Local energies for the Bose–Hubbard model on a graph of eight sites and twelve bonds

The bonds ⟨ij⟩ are 1–2, 1–3, 2–4, 2–5, 3–6, 3–7, 3–8, 4–8, 5–7, 6–7, 6–8, 7–8. N bosons have H = −Σ t(bᵢ†bⱼ + bⱼ†bᵢ) + Σ U nᵢ(nᵢ − 1)/2. Enclose the lowest eigenvalue E₀ for
  (a) N = 2; t = 1; U = 2
  (b) N = 2; t = 1 on 1–2, 2–4, 2–5, 3 on 1–3, 4–8, 5–7 and 2 elsewhere; U = 2 on sites 2, 6 and 4 elsewhere

Bounds are rounded outwards (lower ones down, upper ones up). Percentages come from the rounded numbers as printed.

(a) Use the symmetric wavefunction ψ of the N positions, labelled by the sites' occupations. A hop from a site with n bosons then carries a factor n. No off-diagonal element is positive, so by Perron–Frobenius some ground state is nonnegative and has every symmetry. Up to the site permutations (1 4 5)(3 8 7) and (1 4)(3 8), the amplitudes (with their weights) are ψ₁ on 20000000 (3), ψ₂ on 11000000 (6), ψ₃ on 10100000 (6), ψ₄ on 10010000 (6), ψ₅ on 10000100 (6), ψ₆ on 10000010 (12), ψ₇ on 02000000 (1), ψ₈ on 01100000 (6), ψ₉ on 01000100 (2), ψ₁₀ on 00200000 (3), ψ₁₁ on 00100100 (6), ψ₁₂ on 00100010 (6), ψ₁₃ on 00000200 (1). The weight w counts the configurations that share an amplitude, times N!/Π nᵢ!. H is symmetric for the squared norm Σ wψ², and ⟨H⟩ = Σ wψ(Hψ)/Σ wψ². On the amplitudes, H acts as
  (Hψ)₁ = 2ψ₁ − 2ψ₂ − 2ψ₃
  (Hψ)₂ = −ψ₁ − 2ψ₄ − ψ₇ − ψ₈
  (Hψ)₃ = −ψ₁ − ψ₅ − 2ψ₆ − ψ₈ − ψ₁₀
  (Hψ)₄ = −2ψ₂ − 2ψ₆
  (Hψ)₅ = −ψ₃ − 2ψ₆ − ψ₉ − ψ₁₁
  (Hψ)₆ = −ψ₃ − ψ₄ − ψ₅ − ψ₆ − ψ₈ − ψ₁₂
  (Hψ)₇ = −6ψ₂ + 2ψ₇
  (Hψ)₈ = −ψ₂ − ψ₃ − 2ψ₆ − 2ψ₈ − ψ₉
  (Hψ)₉ = −3ψ₅ − 3ψ₈
  (Hψ)₁₀ = −2ψ₃ + 2ψ₁₀ − 2ψ₁₁ − 4ψ₁₂
  (Hψ)₁₁ = −ψ₅ − ψ₁₀ − 2ψ₁₁ − 2ψ₁₂ − ψ₁₃
  (Hψ)₁₂ = −2ψ₆ − 2ψ₁₀ − 2ψ₁₁ − 2ψ₁₂
  (Hψ)₁₃ = −6ψ₁₁ + 2ψ₁₃
The row sums are −2, −5, −6, −4, −5, −6, −4, −7, −6, −6, −7, −8, −4, so E₀ ≥ −8 (Gershgorin).

For any positive ψ, the lowest level is a weighted average of the entry-by-entry ratios Hψ/ψ, as the overlap of ψ with that nonnegative ground state shows. So the least ratio is a lower bound (Barta), while ⟨H⟩ is an upper bound. ψ = (2, 2, 3, 2, 3, 3, 2, 3, 3, 5, 6, 6, 5) gives Hψ = (−6, −11, −19, −10, −18, −20, −8, −20, −18, −32, −37, −40, −26), with ratios of about −3, −5.5, −6.33, −5, −6, −6.67, −4, −6.67, −6, −6.4, −6.17, −6.67, −5.2. The least gives E₀ ≥ −20/3 ≥ −6.6667, and ⟨H⟩ = (−36 − 132 − 342 − 120 − 324 − 720 − 16 − 360 − 108 − 480 − 1332 − 1440 − 130)/(12 + 24 + 54 + 24 + 54 + 108 + 4 + 54 + 18 + 75 + 216 + 216 + 25) = −1385/221 ≤ −6.2669.

ψ = (3, 4, 8, 4, 7, 8, 3, 8, 7, 13, 14, 16, 10) gives Hψ = (−18, −22, −47, −24, −45, −51, −18, −51, −45, −82, −90, −102, −64), with ratios of about −6, −5.5, −5.875, −6, −6.43, −6.375, −6, −6.375, −6.43, −6.31, −6.43, −6.375, −6.4. The least gives E₀ ≥ −45/7 ≥ −6.4286, and ⟨H⟩ = (−162 − 528 − 2256 − 576 − 1890 − 4896 − 54 − 2448 − 630 − 3198 − 7560 − 9792 − 640)/(27 + 96 + 384 + 96 + 294 + 768 + 9 + 384 + 98 + 507 + 1176 + 1536 + 100) = −6926/1095 ≤ −6.3251.

Hence −6.4286 ≤ E₀ ≤ −6.3251, a gap of 1.6% of the trial energy's depth below the best unsymmetrized configuration (at 0). Numerically (uncertified) E₀ ≈ −6.3342, so the lower bound has 91% of the slack.

(b) Now
  (Hψ)₁ = 4ψ₁ − 2ψ₂ − 6ψ₃
  (Hψ)₂ = −ψ₁ − 2ψ₄ − ψ₇ − 3ψ₈
  (Hψ)₃ = −3ψ₁ − 2ψ₅ − 4ψ₆ − ψ₈ − 3ψ₁₀
  (Hψ)₄ = −2ψ₂ − 6ψ₆
  (Hψ)₅ = −2ψ₃ − 4ψ₆ − ψ₉ − 3ψ₁₁
  (Hψ)₆ = −2ψ₃ − 3ψ₄ − 2ψ₅ − 2ψ₆ − ψ₈ − 3ψ₁₂
  (Hψ)₇ = −6ψ₂ + 2ψ₇
  (Hψ)₈ = −3ψ₂ − ψ₃ − 2ψ₆ − 4ψ₈ − 2ψ₉
  (Hψ)₉ = −3ψ₅ − 6ψ₈
  (Hψ)₁₀ = −6ψ₃ + 4ψ₁₀ − 4ψ₁₁ − 8ψ₁₂
  (Hψ)₁₁ = −3ψ₅ − 2ψ₁₀ − 4ψ₁₁ − 4ψ₁₂ − 2ψ₁₃
  (Hψ)₁₂ = −6ψ₆ − 4ψ₁₀ − 4ψ₁₁ − 4ψ₁₂
  (Hψ)₁₃ = −12ψ₁₁ + 2ψ₁₃
The row sums are −4, −7, −13, −8, −10, −13, −4, −12, −9, −14, −15, −18, −10, so E₀ ≥ −18.

ψ = (2, 1, 3, 2, 3, 3, 1, 2, 2, 5, 5, 6, 4) gives Hψ = (−12, −13, −41, −20, −35, −44, −4, −24, −21, −66, −71, −82, −52), with ratios of about −6, −13, −13.67, −10, −11.67, −14.67, −4, −12, −10.5, −13.2, −14.2, −13.67, −13. The least gives E₀ ≥ −44/3 ≥ −14.6667, and ⟨H⟩ = (−72 − 78 − 738 − 240 − 630 − 1584 − 4 − 288 − 84 − 990 − 2130 − 2952 − 208)/(12 + 6 + 54 + 24 + 54 + 108 + 1 + 24 + 8 + 75 + 150 + 216 + 16) = −4999/374 ≤ −13.3663.

ψ = (4, 3, 9, 5, 9, 10, 2, 5, 5, 16, 17, 20, 13) gives Hψ = (−44, −31, −123, −66, −114, −136, −14, −68, −57, −218, −233, −272, −178), with ratios of about −11, −10.33, −13.67, −13.2, −12.67, −13.6, −7, −13.6, −11.4, −13.625, −13.71, −13.6, −13.69. The least gives E₀ ≥ −233/17 ≥ −13.7059, and ⟨H⟩ = (−528 − 558 − 6642 − 1980 − 6156 − 16320 − 28 − 2040 − 570 − 10464 − 23766 − 32640 − 2314)/(48 + 54 + 486 + 150 + 486 + 1200 + 4 + 150 + 50 + 768 + 1734 + 2400 + 169) ≤ −13.5090.

Hence −13.7059 ≤ E₀ ≤ −13.5090, a gap of 1.5% of the trial energy's depth below the best unsymmetrized configuration (at 0). Numerically E₀ ≈ −13.5306, so the lower bound has 89% of the slack.